A moment hierarchy for spins 3/2 on an octahedron with a site inserted in each edge

All 18 sites have spin s = 3/2. H = Σ J Sᵢ·Sⱼ over 24 bonds:
J = 1 on 1–7, 1–8, 1–9, 1–10, 2–7, 2–11, 2–12, 2–13, 3–8, 3–11, 3–14, 3–15, 4–9, 4–14, 4–16, 4–17, 5–10, 5–12, 5–16, 5–18, 6–13, 6–15, 6–17, 6–18
It has 6.9×10¹⁰ states and 48 site symmetries. Enclose its ground-state energy E₀.

Bounds are rounded outwards (lower ones down, upper ones up). Gaps and percentages come from the printed bounds.

Luttinger–Tisza. As a matrix, J + diag(μ) ⪰ 0 for μ = 4 on {1…6} and 2 on {7…18}. Then H + ½Σ μSᵢ² is a sum of squares, and E₀ ≥ −½Σ μ s(s+1) = −½(6×4×3.75 + 12×2×3.75) ≥ −90.000. With s² instead, unentangled states have ⟨H⟩ ≥ −54.000.

Or split H into solvable pieces and their symmetry images, and add up the minima. S(A) sums the spins on the sites A:
  S₁·S(7,8,9,10) ≥ −(3/2)×(6 + 1) = −10.5 [6 images]
So E₀ ≥ −6×10.5 = −63. Luttinger–Tisza's optimum would make S₁·S(7,8,9,10) ≈ −15.0, below its minimum.

Matrix-product states of spin 9 keeping 10, 30, 100 and 300 multiplets (19 s) certify E₀ ≤ −61.121, −61.582, −61.632 and −61.634. From below, minimize ⟨H⟩ over moments that obey ⟨O†O⟩ ≥ 0 for O in a growing span of operators, and two commutator conditions that any ground state meets. Quadratics are Sᵢ·Sⱼ, Sᵢ×Sⱼ and the symmetric traceless tensors SᵢᵃSⱼᵇ (also with i = j). Gaps are relative to the best trial energy, −61.634:
  the identity and the 18 spins, which is Luttinger–Tisza with the best μ (9 moments, <0.1 s): E₀ ≥ −90.000, gap 46%
  + quadratics on the 24 bonds (59 moments, 0.1 s): E₀ ≥ −63.920, gap 3.7%
  + quadratics on 72 pairs within distance 2 (216 moments, 0.3 s): E₀ ≥ −61.981, gap 0.56%
  + quadratics on all 153 pairs (339 moments, 0.9 s): E₀ ≥ −61.780, gap 0.24%
  + ⟨[H, Sᵢ·Sⱼ×Sₖ]⟩ = 0 (339 moments, 0.6 s): E₀ ≥ −61.777, gap 0.23%
  + ⟨[O†, [H, O]]⟩ ≥ 0 (339 moments, 2 s): E₀ ≥ −61.758, gap 0.20%
  + Sᵢ(Sⱼ·Sₖ) and Sᵢ·Sⱼ×Sₖ on connected sites (841 moments, 3 s): E₀ ≥ −61.652, gap 0.029%
So −3.4252 ≤ E₀/18 ≤ −3.4241. Entanglement gains at least −54 + 61.634 = 7.634, and the enclosure's width, 0.018, is 0.24% of that.

The quadratics gain 28.22 in reaching −61.780. That bound falls to −63.942 (8% of the gain lost) without Sᵢ·Sⱼ, falls to −75.926 (50% of the gain lost) without Sᵢ×Sⱼ and falls to −61.783 (under 1% of the gain lost) without the tensors.

Uncertified mean ⟨Sᵢ·Sⱼ⟩ in the last relaxation (trial state in brackets), for 123 of the 153 pairs:
  distance 1: −2.57 (−2.57) on 24 pairs like 1–7
  distance 2: 1.93 (1.93) on 12 pairs like 1–2, 2.14 (2.14) on 24 pairs like 7–8, 2.13 (2.13) on 12 pairs like 7–9
  distance 3: −1.97 (−1.97) on 24 pairs like 1–11, −1.92 (−1.92) on 24 pairs like 1–13
  distance 4: 1.79 (1.79) on 3 pairs like 1–6
The pieces' gap of 2.2% arises as the trial state's unrounded correlations give S₁·S(7,8,9,10) ≈ −10.27 against −10.5.

With ⟨H⟩ at most the trial energy, quadratics and commutators certify that in any ground state ⟨Sᵢ·Sⱼ⟩, averaged over the 12 pairs like 1–2, is in [1.86, 1.96], out of [−3.75, 2.25]. Likewise 88.5 ≤ S(S+1) ≤ 91.3, so the total spin is 9. As no loop is frustrated, Lieb–Mattis agrees.